Proving Temple's hypothesis for ¹Σ⁺, ³Σ⁺ and ³Π in LiHeH₂⁵⁺ (line with spacings R, 3R/2 and R, R = 1.25 bohr)

Two electrons move in the continuum around fixed nuclei: Li, H(1), H(2) and He lie on a line in that order, with spacings R, 3R/2 and R, where R = 1.25. In atomic units Ĥ = h₁ + h₂ + 1/r₁₂, with h = −∇²/2 − 3/r_Li − 1/r_H(1) − 1/r_H(2) − 2/r_He. Energies omit the nuclear repulsion, 2/1.25 + 3/1.25 + 1/1.875 + 2/3.125 + 3/3.125 + 6/4.375 ≈ 7.505. The point group is C∞v, of whose rotations about the z axis only multiples of 45° are used to sort the states. In each of the sectors ¹Σ⁺ (totally symmetric), ³Σ⁺ and ³Π (transforming like x), the levels are E₀ ≤ E₁ ≤ …, with each multiplet counted once. How much repulsion must a bound on E₁ keep for Temple's inequality to bound E₀?

Bounds are rounded outwards (lower ones and ρ down, upper ones up). Gaps and widths come from the printed numbers, and the gaps are rounded up.

For a normalized ψ of K symmetrized correlated Gaussians, λ = ⟨Ĥ⟩ is an upper bound and r = (Ĥ − λ)ψ is the residual. If λ < ρ ≤ E₁, then (Ĥ − E₀)(Ĥ − ρ) ≥ 0, which gives Temple's E₀ ≥ λ − ‖r‖²/(ρ − λ). Even with half its kinetic energy, h is certified to stay above −13. So with T the electrons' kinetic energy and any s > 0, Ĥ + c ≥ (T + s)/2 for c = 26 + s/2. Dividing the product by Ĥ + c discounts the residual's short wavelengths, and gives the weighted bound E₀ ≥ λ − μ(ρ + c)/(ρ − λ) for a certified μ ≥ 2⟨r|(T + s)⁻¹|r⟩. Both norms are rounded up far enough to cover the rounding of λ.

The states of h below −1.21 are counted by the eigenvalues above 1 of its Birman–Schwinger kernel. Expanding that in 2024 Sturmians, with a bound on the rest, shows that eigenvalue number 25 is at most 0.977, so there are only 24: 10×σ + 5×π + 2×δ. Gaussian orbitals |i⟩ approximate those, and 3×π + 5×σ more, marked °, allow for correlation. Bounds on their residuals prove h ≥ Σ eᵢ|i⟩⟨i| − 1.21(1 − P), where P projects on all 35. These are the main ones used below, with their radius about the centre of charge, their mean inverse distance from each kind of centre (which shows where they sit) and their e:

orbital | √⟨r²⟩ | ⟨1/r_Li⟩ | ⟨1/r_H(1)⟩ | ⟨1/r_H(2)⟩ | ⟨1/r_He⟩ | e
1σ | 1.91 | 2.97 | 0.84 | 0.33 | 0.23 | −6.106
2σ | 2.33 | 0.26 | 0.39 | 1.02 | 1.78 | −3.927
3σ | 1.42 | 0.80 | 1.35 | 0.58 | 0.47 | −3.406
4σ | 1.94 | 0.49 | 0.68 | 1.08 | 0.86 | −2.636
1π | 2.1 | 0.78 | 0.69 | 0.37 | 0.26 | −2.556
5σ | 2.9 | 0.80 | 0.50 | 0.29 | 0.22 | −2.220
2π | 2.4 | 0.37 | 0.43 | 0.61 | 0.54 | −2.115
6σ | 3.0 | 0.36 | 0.43 | 0.48 | 0.42 | −1.818
3π | 2.8 | 0.43 | 0.45 | 0.44 | 0.46 | −1.678
4π | 3.6 | 0.39 | 0.39 | 0.28 | 0.23 | −1.444
8σ | 2.8 | 0.48 | 0.50 | 0.50 | 0.56 | −1.442
5π | 4.0 | 0.29 | 0.31 | 0.37 | 0.32 | −1.259
6π° | 2.3 | 0.90 | 0.62 | 0.49 | 0.49 | −0.987
8π° | 2.8 | 0.91 | 0.71 | 0.37 | 0.28 | −0.619
14σ° | 2.8 | 1.08 | 0.89 | 0.52 | 0.44 | −0.337

Without repulsion a configuration has its bare energy, the sum of its e. A state with an electron outside P is only known to lie above −6.106 − 1.21 = −7.316, a ceiling on every bound from these orbitals. Bazley's projection restores part of the repulsion: by Cauchy–Schwarz, 1/r₁₂ is at least the operator that is (Q r₁₂ Q)⁻¹ on a set Q of configurations and 0 elsewhere, so that replacement lowers every level. A bound is set either by an eigenvalue of the matrix inside Q or by something left outside. Q starts from the lowest two configurations. Each later step adds the lowest one outside if that holds the bound down, and otherwise the one that gains most at that step. The first few give a certificate: with their bare energies D on a diagonal and a rounded matrix M ≥ Q r₁₂ Q, completing squares in D + M⁻¹ − x leaves as many negative ones as there are eigenvalues below x. That is done with the exact M⁻¹ and shown rounded, without terms under 0.0005, and rounding M and x can leave it a little below the table's row for the same configurations. The conclusions use each table's last row, and not these short certificates. Each table also shows how far below λ the two bounds on E₀ fall with that ρ, rounded up.

¹Σ⁺ has 15·16/2 (σ⊗σ) + 8·9/2 (π⊗π) + 2·3/2 (δ⊗δ) = 159 configurations. With K = 256 (58 s), λ = −10.5076080, ‖r‖² = 0.306, s = 5, c = 28.5 and μ = 9.91×10⁻⁷.

added to Q | its bare energy | ρ set by | ρ | ρ − λ | Temple gap | weighted gap
nothing |  | 1σ 2σ | −10.033 | 0.4746080 | 0.645 | 0.0000386
(1σ)² | −6.106 − 6.106 = −12.212 | 1σ 2σ | −10.033 | 0.4746080 | 0.645 | 0.0000386
1σ 2σ | −6.106 − 3.927 = −10.033 | Q's matrix | −9.785 | 0.7226080 | 0.424 | 0.0000257
1σ 3σ | −6.106 − 3.406 = −9.512 | Q's matrix | −9.782 | 0.7256080 | 0.422 | 0.0000256
1σ 4σ | −6.106 − 2.636 = −8.742 | Q's matrix | −9.780 | 0.7276080 | 0.421 | 0.0000255
2σ 3σ | −3.927 − 3.406 = −7.333 | Q's matrix | −9.779 | 0.7286080 | 0.420 | 0.0000255
1σ 6σ | −6.106 − 1.818 = −7.924 | Q's matrix | −9.779 | 0.7286080 | 0.420 | 0.0000255
all 159 |  | Q's matrix | −9.778 | 0.7296080 | 0.420 | 0.0000255

Dropping the repulsion already gives ρ > λ. For the first three, with x = −9.782:

rows of M | rows of M⁻¹, to four decimals | diagonal of D + M⁻¹ − x
0.739  −0.027  −0.155 | 1.3806  0.0249  0.1264 | −1.0494
−0.027  4.025  −0.499 | 0.0249  0.2578  0.0739 | 0.0068
−0.155  −0.499  1.792 | 0.1264  0.0739  0.5896 | 0.8596

The quadratic form is about −1.049(v₁ − 0.024v₂ − 0.120v₃)² + 0.875(v₃ + 0.088v₂)² + 0.0006v₂². Outside Q nothing is below 1σ 4σ at −8.742, so E₁ ≥ −9.782.

³Σ⁺ has 15·14/2 (σ⊗σ) + 8·7/2 (π⊗π) + 2·1/2 (δ⊗δ) = 134 configurations. With K = 256 (55 s), λ = −9.7701302, ‖r‖² = 0.308, s = 5, c = 28.5 and μ = 3.45×10⁻⁶.

added to Q | its bare energy | ρ set by | ρ | ρ − λ | Temple gap | weighted gap
nothing |  | 1σ 3σ | −9.512 | 0.2581302 | 1.20 | 0.0002538
1σ 2σ | −6.106 − 3.927 = −10.033 | 1σ 3σ | −9.512 | 0.2581302 | 1.20 | 0.0002538
1σ 3σ | −6.106 − 3.406 = −9.512 | Q's matrix | −8.961 | 0.8091302 | 0.381 | 0.0000834
1σ 4σ | −6.106 − 2.636 = −8.742 | Q's matrix | −8.945 | 0.8251302 | 0.374 | 0.0000818
3σ 5σ | −3.406 − 2.220 = −5.626 | Q's matrix | −8.943 | 0.8271302 | 0.373 | 0.0000816
1σ 8σ | −6.106 − 1.442 = −7.548 | Q's matrix | −8.940 | 0.8301302 | 0.372 | 0.0000813
3σ 14σ° | −3.406 − 0.337 = −3.743 | Q's matrix | −8.939 | 0.8311302 | 0.371 | 0.0000812
all 134 |  | Q's matrix | −8.917 | 0.8531302 | 0.362 | 0.0000792

Dropping the repulsion already gives ρ > λ. For the first three, with x = −8.946:

rows of M | rows of M⁻¹, to four decimals | diagonal of D + M⁻¹ − x
4.027  −0.486  0.388 | 0.2573  0.0590  −0.0195 | −0.8297
−0.486  1.891  −0.696 | 0.0590  0.5914  0.1288 | 0.0254
0.388  −0.696  3.018 | −0.0195  0.1288  0.3636 | 0.5676

The quadratic form is about −0.830(v₁ − 0.071v₂ + 0.023v₃)² + 0.568(v₃ + 0.224v₂)² + 0.0010v₂². Outside Q nothing is below 1σ 5σ at −8.326, so E₁ ≥ −8.946, against the table's −8.945.

³Π has 15·8 (σ⊗π) + 8·2 (π⊗δ) = 136 configurations. With K = 256 (95 s), λ = −8.06025, ‖r‖² = 0.524, s = 10, c = 31 and μ = 3.71×10⁻⁵. This ψ also reaches ³Φ, which Bazley's bound puts above −7.316.

added to Q | its bare energy | ρ set by | ρ | ρ − λ | Temple gap | weighted gap
nothing |  | 1σ 2π | −8.221 | −0.16075 | no bound | no bound
1σ 1π | −6.106 − 2.556 = −8.662 | Q's matrix | −8.084 | −0.02375 | no bound | no bound
1σ 2π | −6.106 − 2.115 = −8.221 | Q's matrix | −7.878 | 0.18225 | 2.88 | 0.00471
1σ 3π | −6.106 − 1.678 = −7.784 | Q's matrix | −7.872 | 0.18825 | 2.79 | 0.00456
1σ 5π | −6.106 − 1.259 = −7.365 | Q's matrix | −7.869 | 0.19125 | 2.74 | 0.00449
1σ 6π° | −6.106 − 0.987 = −7.093 | Q's matrix | −7.866 | 0.19425 | 2.70 | 0.00442
1σ 8π° | −6.106 − 0.619 = −6.725 | Q's matrix | −7.863 | 0.19725 | 2.66 | 0.00436
all 136 |  | Q's matrix | −7.848 | 0.21225 | 2.47 | 0.00405

In this order it takes two configurations to lift ρ above λ. For the first three, with x = −7.872:

rows of M | rows of M⁻¹, to four decimals | diagonal of D + M⁻¹ − x
1.730  −0.477  −0.105 | 0.6076  0.0970  0.0464 | −0.1824
−0.477  3.416  −0.895 | 0.0970  0.3310  0.0944 | −0.0180
−0.105  −0.895  3.246 | 0.0464  0.0944  0.3356 | 0.4236

The quadratic form is about 0.424(v₃ + 0.110v₁ + 0.223v₂)² − 0.187(v₁ − 0.462v₂)² + 0.0010v₂². Outside Q nothing is below 1σ 4π at −7.550, so E₁ ≥ −7.872.

Below, E₀ is enclosed by λ and the smallest gap. Separate Ritz calculations bound E₁ from above. The width of E₀'s enclosure is given relative to the ionization energy (the ion's ground energy, from a separate trial function, less this level's upper bound: −6.100 + 10.507 = 4.407 for ¹Σ⁺, −6.100 + 9.770 = 3.670 for ³Σ⁺, −6.100 + 8.060 = 1.960 for ³Π).

sector | leading configurations of E₀ → E₁ (uncertified) | E₀ | width | E₁ | E₁ − E₀
¹Σ⁺ | (1σ)² (96%) → 1σ 2σ (99%) | [−10.5076335, −10.5076080] | 0.00058% | [−9.778, −9.769] | [0.729, 0.739]
³Σ⁺ | 1σ 2σ (99%) → 1σ 3σ (91%) | [−9.7702094, −9.7701302] | 0.0022% | [−8.917, −8.903] | [0.853, 0.868]
³Π | 1σ 1π (70%) → 1σ 2π (64%) | [−8.06430, −8.06025] | 0.21% | [−7.848, −7.829] | [0.212, 0.236]

The second Ritz value of ψ's Gaussians, −9.764 in ¹Σ⁺, is above E₁ and would be a false ρ. The lowest triplet is ³Σ⁺, as the same methods give ³Π ≥ −8.06430, ³Δ ≥ −7.393 and at least −7.316 in every other sector.